Spin-polarized electrons in a Landau level at ν = 1/5 with V₁, V₃, V₅ and V₇ repulsion: bounds in the thermodynamic limit

Spin-polarized electrons are restricted to a Landau level of the infinite plane, at filling ν = 1/5. Pairs of relative angular momentum m have the energies V₁ = 1, V₃ = 0.6, V₅ = 0.4 and V₇ = 0.2, and the others none. The magnetic length is 1. Bound e, the least energy per particle of a translation-invariant state.

Bounds are rounded outwards (lower ones down, upper ones up). Gaps come from the printed numbers.

Uniform Hartree–Fock has e₀ = 2ν Σ V_m = 0.88. Fourier components b_G of the local filling add Σ b_G² U(G)/(2ν), where U = 4 Σ V_m L_m(G²) exp(−G²/2) = (44/5 − (124/5) G² + 20 G⁴ − (116/15) G⁶ + (3/2) G⁸ − (23/150) G¹⁰ + (7/900) G¹² − (1/6300) G¹⁴) exp(−G²/2). These periodic states (the crystals are triangular), averaged over translations, bound e from above. Each shows its first shells with |b_G| > 0.002, with U at the unrounded G, and r collects the other shells and the rounding.
Stripes of wave number 1.05, G ≈ 1.05, 2.10, 3.15: e₀ + (5/2)·[2·0.187²·(−1.507) + 2·0.151²·(−1.237) + 2·0.101²·(−0.778) + r] ≤ 0.430, with r ≈ −0.0025.
Electron crystal, G ≈ 1.20, 2.09, 2.41: e₀ + (5/2)·[6·0.139²·(−1.437) + 6·0.067²·(−1.238) + 6·0.047²·(−1.045) + r] ≤ 0.338, with r ≈ −0.0032.
Two-electron bubbles, G ≈ 0.85, 1.48, 1.70: e₀ + (5/2)·[6·0.137²·(−0.858) + 6·0.053²·(−1.080) + 6·0.027²·(−1.064) + r] ≤ 0.531, with r ≈ −0.0204.
Three-electron bubbles, G ≈ 0.70, 1.20, 1.39: e₀ + (5/2)·[6·0.136²·0.539 + 6·0.050²·(−1.437) + 6·0.023²·(−1.167) + r] ≤ 0.903, with r ≈ −0.0257.

The pair projector on m has the Fourier transform 4π L_m(q²) exp(−q²/2), with Laguerre's L_m. A positive-definite interaction costs at least its Hartree energy less its self-energy, which for that projector is ν − (−1)^m per particle. Pairs with even m don't occur, so their energies can be changed freely, and the others can be lowered. So use any pair energies w_m with w_m ≤ V_m for odd m and P(x) = Σ w_m L_m(x) ≥ 0 for x = q² ≥ 0. Then e ≥ −(4/5) Σ_even w_m + (6/5) Σ_odd w_m.

The table gives the best such bound, with w_m to six places, as more m are used. It also describes the dual optimum (uncertified): the rings where P = 0, which carry all its structure factor, and its pairs per particle in each channel, which would be 2/5 without correlations.
m ≤ | e ≥ | gap | first rings, q | pairs, m = 1, 3, … | time
0 | 0.000 | 62% | – | – | 7 ms
2 | 0.000 | 62% | – | – | 0.1 s
4 | 0.000 | 62% | – | – | 0.1 s
6 | 0.000 | 62% | – | – | 0.1 s
8 | 0.000 | 62% | – | – | 0.5 s
12 | 0.004 | 62% | 1.21, 2.26, 3.37 | 0.005, 0, 0, 0 | 0.6 s
20 | 0.036 | 56% | 1.18, 2.18, 2.73 | 0.04, 0, 0, 0 | 2 s
32 | 0.049 | 53% | 1.17, 2.09, 2.41 | 0.05, 0, 0, 0 | 2 s
So 0.049 ≤ e ≤ 0.338, with the lower bound from the row m ≤ 32, whose own certificate isn't printed. Gaps are shares of e₀ − 0.338 = 0.542, and include the trial state's error.

Other fillings, with m ≤ 20:
ν | e ≥ | e ≤ | best state tried
1/6 | 0.000 | 0.154 | electron crystal
1/4 | 0.285 | 0.647 | two-electron bubbles
1/3 | 0.710 | 1.011 | two-electron bubbles
2/5 | 1.053 | 1.370 | two-electron bubbles
1/2 | 1.596 | 1.870 | three-electron bubbles